Two-dimensional BH⁵⁺ at a bond length of 0.15: a short moment bootstrap, with its complete proof

An electron moves in the xz plane around two fixed nuclei on the z axis: A, of charge 5, at z = −0.075, and B, of charge 1, at z = 0.075. The boron nucleus is A, not B. The electron's distances are a from A and b from B. E is the ground-state energy. In atomic units, without the constant Coulomb energy between A and B,
  H = −∇²/2 + V, with V = −5/a − 1/b.
A large variational calculation gives E ≈ −57.7139 (computed), and the continuum starts at 0. The task is to bound E from below without a basis set, by a proof that can be checked by hand.

Use the elliptic coordinates λ = 20(a + b)/3 and μ = 20(a − b)/3, and let p = λ² − μ², so that λ ≥ 1, −1 ≤ μ ≤ 1 and V = 160μ/(3p) − 80λ/p. The lowest state is unique and has no nodes, so it is a function of λ and μ. With Δ = ∇²,
  |∇λ|² = 1600(λ² − 1)/(9p), |∇μ|² = 1600(1 − μ²)/(9p), ∇λ·∇μ = 0, Δλ = 1600λ/(9p), Δμ = −1600μ/(9p).

Let ψ be the lowest state, ⟨X⟩ the mean of X with weight |ψ|², and g = ∇ ln ψ. For any function f, ⟨f(H − E)⟩ = 0, which after integrating by parts reads
  ⟨f|g|²/2 + f(V − E) − Δf/4⟩ = 0.
For any vector field Y, integrating by parts gives
  ⟨Y·g + div Y/2⟩ = 0,
where div(h∇v) = ∇h·∇v + hΔv. Here Y and ∇f must stay bounded near the charges, have no jumps, and grow at most like a power, so that no boundary term is left. The bootstrap keeps a few of these identities, forgets that they come from a wave function, and allows any probability distribution of the configuration and of g that satisfies them. The bound is the lowest energy of any allowed distribution. An identity that this distribution already satisfies can't improve it alone. One that it violates may not either, if other distributions tie with it. To prove a bound, add the identities with multipliers, so that f and Y become sums. Completing the square in g gives
  ⟨f(V − E) − Δf/4 + div Y/2 − |Y|²/(2f)⟩ ≤ 0, provided that f ≥ 0.
So if the function in these brackets is nowhere negative with E₀ in place of E, then (E − E₀)⟨f⟩ ≥ 0, and E ≥ E₀. “Proved” means that this was verified rigorously for all configurations by Bernstein subdivision. Proved bounds are rounded outwards. Limits are for ε → 0⁺, and a vanishing probability can still add to a mean that is large there. The distributions are rounded, so they meet even the kept identities only to within about 3% of their terms.

Each round scans a list of 18 simple identities for single additions, taking each f with its matching Y. It also looks for groups, by adding all the identities up to some degree and, if they gain, dropping the least useful in turn. It sets aside additions that gain too little, are numerically doubtful, or would bring more than 6 new identities or 10 in all. Of the rest it keeps the one with the largest estimate of ln(old gap/new gap)/(n + 1), even if another has a better bound. Here n is the number of identities added, and the gap is to the computed E. Any other additions shown are picked afterwards, and only if their bounds are worse and don't nearly tie. The tests on the distributions also come afterwards, and play no part in the choice.

Start with (1) and (2):
  (1) f = 1: ⟨|g|²⟩/2 + 160⟨μ/p⟩/3 − 80⟨λ/p⟩ − E = 0.
  (2) Y = ∇λ: ⟨∇λ·g⟩ + 800⟨λ/p⟩/9 = 0.
With f = 1 and Y = 1.5∇λ, E ≥ −200 is proved.
The allowed distribution with the lowest energy is about this one (computed), which no wave function has:
  probability 1 at λ = 1/ε + 1, μ = 0 (far away, in the midplane), with g = −1.5∇λ
  probability 6ε at λ = 1, μ = ε − 1 (at A), with g = −1.5∇λ

Round 1. Some of the candidate identities, tested on this distribution with E = −200:
  (3) Y = ∇μ: ⟨∇μ·g⟩ − 800⟨μ/p⟩/9 = 0.
    Here the left side is 0 + 267 ≈ 267.
  (4) Y = μ∇μ: ⟨μ∇μ·g⟩ + 800⟨1/p⟩/9 − 1600⟨μ²/p⟩/9 = 0.
    Here the left side is 0 + 267 − 533 ≈ −266.
  (5) Y = μ∇λ: ⟨μ∇λ·g⟩ + 800⟨λμ/p⟩/9 = 0.
    Here the left side is 0 − 267 ≈ −267.
Adding identities to those kept so far would give (computed):
  (3) and (4): E ≥ −60
  (5): no gain (meaning under about 1% of what is left to gain)
  (4): E ≥ −82
  (3): E ≥ −72
Keep (3) and (4). The optimum is near f = 1 and Y = 0.799∇λ + (0.608 − 0.113μ)∇μ.
The search goes on, and adds identities in two more rounds. A short proof is then sought for each round in turn, from the last back, and this is the latest round that gives one. The best bound proved along the way, by Bernstein subdivision, is E ≥ −57.921, with f = 1 + 0.0025λ² − 0.085μ² and Y = (0.7719 + 0.0156λ − 0.07μ²)∇λ + (0.64952 − 0.1972μ − 0.1μ²)∇μ.

No short proof is found for E₀ = −60.3, so settle for E₀ = −61. Try larger and larger scales for the multipliers, rounding them to whole numbers one at a time and optimizing the rest again. The shortest proof found has f = 25 and Y = 20∇λ + (15 − 3μ)∇μ. Then
  Δf = 0
  div Y = −1600(3 − 20λ + 15μ − 6μ²)/(9p)
  |Y|² = 640000(λ² − 1)/(9p) + 1600(1 − μ²)(15 − 3μ)²/(9p)
  U = f(V − E₀) − Δf/4 + div Y/2 = −25(96 + 80λ − 549p − 192μ²)/(9p)
No term of f is negative, so it remains to show that 2fU ≥ |Y|². Multiply by D = 9(λ² − μ²), which is positive:
  2DU = −4800 − 4000λ + 27450λ² − 17850μ²
  D|Y|² = −280000 − 144000μ + 640000λ² − 345600μ² + 144000μ³ − 14400μ⁴
  N = D(2fU − |Y|²) = 160000 − 100000λ + 144000μ + 46250λ² − 100650μ² − 144000μ³ + 14400μ⁴
N/(Df²) is lowest near λ = 1.3, μ = −0.78, so try simple squares, including some that are small there, along with factors that can't be negative in any configuration, and choose among them by linear programming:
  N = 1900(5 − λ − 6μ²)² + 340(1 + 9μ − 4λμ)² + 60(1 − μ)(3λ − 2μ − 11μ²)² + 2(1 − μ)(25λ + 306μ² + 289μ⁴) + 10(1 + μ)(54λ + 7μ²)(λ − 1) + 2425(1 − μ²)(λ − 1)² + 65021(1 + μ)²(1 − μ²) + 37830(λ − 1)² + 7838(1 + μ)(1 − μ²)² + 2015(1 − μ²)(λ + μ)² + 1000(1 − μ²)(λ² − 1) + 46 + 114μ²
In the final forms, every term is a product of squares and of factors that are nonnegative in the allowed ranges, so N ≥ 0 everywhere, and E ≥ −61.